The three lowest ⁴S° levels of Fe²³⁺, by Lehmann's method

Fe²³⁺ has three electrons around a clamped point nucleus of charge Z = 26. In the continuum, H = Σᵢ(pᵢ²/2 − 26/rᵢ) + Σᵢ<ⱼ 1/rᵢⱼ hartree. The sector ⁴S° has spin 3/2, L = 0 and odd parity, with multiplets at E₁ ≤ E₂ ≤ …. Enclose E₁, E₂ and E₃.

Bounds and ranges are rounded outwards (lower ends down, upper ends up), with c and η rounded up. Gaps and the last table's ranges come from the printed numbers.

For a large nuclear charge Z, first-order perturbation theory gives:
order as Z → ∞ | configuration | energy | at Z = 26
1 | 2p³ | −(3/8)Z² + 0.4922Z | −240.70
2 | 2p²3p | −(11/36)Z² + 0.3569Z | −197.28
3 | 2p²4p | −(9/32)Z² + 0.2759Z | −182.95
4 | 2p²5p | −(27/100)Z² + 0.2372Z | −176.35

Lehmann's method needs a proved count of the ⁴S° levels below some ρ. Bazley's inequality 1/r₁₂ ≥ P(P r₁₂ P)⁻¹P gives solvable Hamiltonians below H, where P projects on pairs from a set of hydrogenic and compact Slater-type orbitals. All omitted orbitals of each l are lowered to the first of them (marked ≥) and feel no repulsion, so the lowest state that uses one is infinitely degenerate, and caps every bound.
orbitals | states | cap (core + omitted orbitals) | E₁ ≥ | E₂ ≥ | E₃ ≥ | E₄ ≥
no repulsion | – | – | −253.5 | −206.556 | −190.125 | −182.52
2p–5p | 20 | ³Pᵉ + ≥6p at −174.591 | −242.136 | −198.448 | −183.857 | −177.185
2p–5p + 5 compact | 62 | ³Pᵉ + ≥6p at −174.271 | −241.218 | −197.776 | −183.287 | −176.693
2p–6p + 14 compact | 262 | ³Pᵉ + ≥7p at −171.705 | −241.005 | −197.527 | −183.140 | −176.506
2p–8p + 25 compact | 1022 | ³Pᵉ + ≥9p at −168.962 | −240.953 | −197.491 | −183.103 | −176.473

From above, 500 Gaussians exp(−Σ aᵢⱼ rᵢ·rⱼ) times u·(v × w), with u, v and w linear in the rᵢ, projected on ⁴S°, give E₁ ≤ −240.90910222, E₂ ≤ −197.4632477 and E₃ ≤ −183.0782014. E₁ and E₂ are at least 43 apart; E₂ and E₃ are at least 14 apart; E₃ and E₄ are at least 6.6 apart. So exactly three levels lie below ρ = −176.473.

If (H − x)(H − ρ)/(H + c) is negative on a j-dimensional trial space, with H + c > 0, at least j levels lie between x and ρ. For normalized Ritz vectors ψᵢ with values Uᵢ, the inverse is needed only on Rᵢ = (H − Uᵢ)ψᵢ, and only from above (Goerisch). Split H into kinetic and potential energy, T + V. In this sector H ≥ −240.953, so a dilation gives 0.66T + V ≥ −240.953/0.66. Hence H + c ≥ 0.34(T + 40) for c = 379 ≥ 0.34 × 40 + 240.953/0.66. Heat kernels then give a matrix η ≥ ⟨Rᵢ,(T + 40)⁻¹Rⱼ⟩. As (ρ + c)/0.34 ≤ 596, level i loses about 596ηᵢᵢ/(ρ − Uᵢ) while that is well below the spacings. Otherwise a higher vector's loss can drag down the levels beneath it. The proved bounds solve the whole 3×3 problem, in ball arithmetic.
20 Gaussians (2.6 s):
  U₁ = −240.848, ‖R₁‖² = 212, loss ≈ 596 × 0.0529/64.4 = 0.49, proved E₁ ≥ −241.341
  U₂ = −197.378, ‖R₂‖² = 199, loss ≈ 596 × 0.0592/20.9 = 1.7, proved E₂ ≥ −199.11
  U₃ = −183.007, ‖R₃‖² = 152, loss ≈ 596 × 0.0422/6.53 = 3.9, proved E₃ ≥ −186.71
60 Gaussians (8.1 s):
  U₁ = −240.90827, ‖R₁‖² = 13.9, loss ≈ 596 × 7.92×10⁻⁴/64.4 = 0.0073, proved E₁ ≥ −240.91560
  U₂ = −197.4618, ‖R₂‖² = 15.1, loss ≈ 596 × 0.00128/21.0 = 0.036, proved E₂ ≥ −197.4982
  U₃ = −183.076, ‖R₃‖² = 15.0, loss ≈ 596 × 0.00184/6.60 = 0.17, proved E₃ ≥ −183.242
200 Gaussians (47 s):
  U₁ = −240.9090947, ‖R₁‖² = 0.226, loss ≈ 596 × 8.49×10⁻⁶/64.4 = 7.9×10⁻⁵, proved E₁ ≥ −240.9091732
  U₂ = −197.463234, ‖R₂‖² = 0.372, loss ≈ 596 × 1.41×10⁻⁵/21.0 = 4.0×10⁻⁴, proved E₂ ≥ −197.463633
  U₃ = −183.07818, ‖R₃‖² = 0.411, loss ≈ 596 × 1.80×10⁻⁵/6.61 = 0.0016, proved E₃ ≥ −183.07981
500 Gaussians (230 s):
  U₁ = −240.90910222, ‖R₁‖² = 0.0336, loss ≈ 596 × 4.42×10⁻⁷/64.4 = 4.1×10⁻⁶, proved E₁ ≥ −240.90910631
  U₂ = −197.4632477, ‖R₂‖² = 0.0387, loss ≈ 596 × 7.56×10⁻⁷/21.0 = 2.1×10⁻⁵, proved E₂ ≥ −197.4632692
  U₃ = −183.0782014, ‖R₃‖² = 0.0375, loss ≈ 596 × 1.04×10⁻⁶/6.61 = 9.4×10⁻⁵, proved E₃ ≥ −183.0782948

Lower bounds with 500 Gaussians, and gaps relative to binding energies of about 76.1, 32.7 and 18.3:
method | E₁ | E₂ | E₃
comparison Hamiltonian | −240.953 (0.058%) | −197.491 (0.085%) | −183.103 (0.14%)
Lehmann without the weight 1/(H + c) | −240.909624 (0.00069%) | −197.46509 (0.0056%) | −183.08389 (0.031%)
one vector, ρ = the next comparison level | −240.90910764 (0.0000071%) | −197.4632780 (0.000093%) | −183.0782948 (0.00051%)
one vector, ρ = the bound just proved for the level above | −240.90910764 (0.0000071%) | −197.4632780 (0.000093%) | −183.0782948 (0.00051%)
all three vectors together | −240.90910631 (0.0000054%) | −197.4632692 (0.000066%) | −183.0782948 (0.00051%)
For E₁, moving ρ from −197.491 to −176.473 by including the higher vectors narrows the gap by a factor of 1.3.

Only a core of unnatural parity couples with a free electron to S°. The ⁴S° continuum starts at the lowest ³Pᵉ level of Fe²⁴⁺, which a separate calculation puts in [−164.7737014, −164.7736992]. The best enclosures follow, with each binding energy also written as 288/ν². The last two columns are the trial states', and uncertified.
i | Eᵢ | Eᵢ − E₁ | binding | ν | ⟨Σrᵢ⟩ | repulsion
1 | [−240.90910631, −240.90910222] | 0 | [76.1354008, 76.1354072] | [1.944925213, 1.944925296] | 0.594 | 12.39
2 | [−197.4632692, −197.4632477] | [43.445833, 43.445859] | [32.689546, 32.689570] | [2.9681896, 2.9681907] | 0.901 | 8.905
3 | [−183.0782948, −183.0782014] | [57.830807, 57.830905] | [18.304500, 18.304596] | [3.966579, 3.966590] | 1.33 | 6.921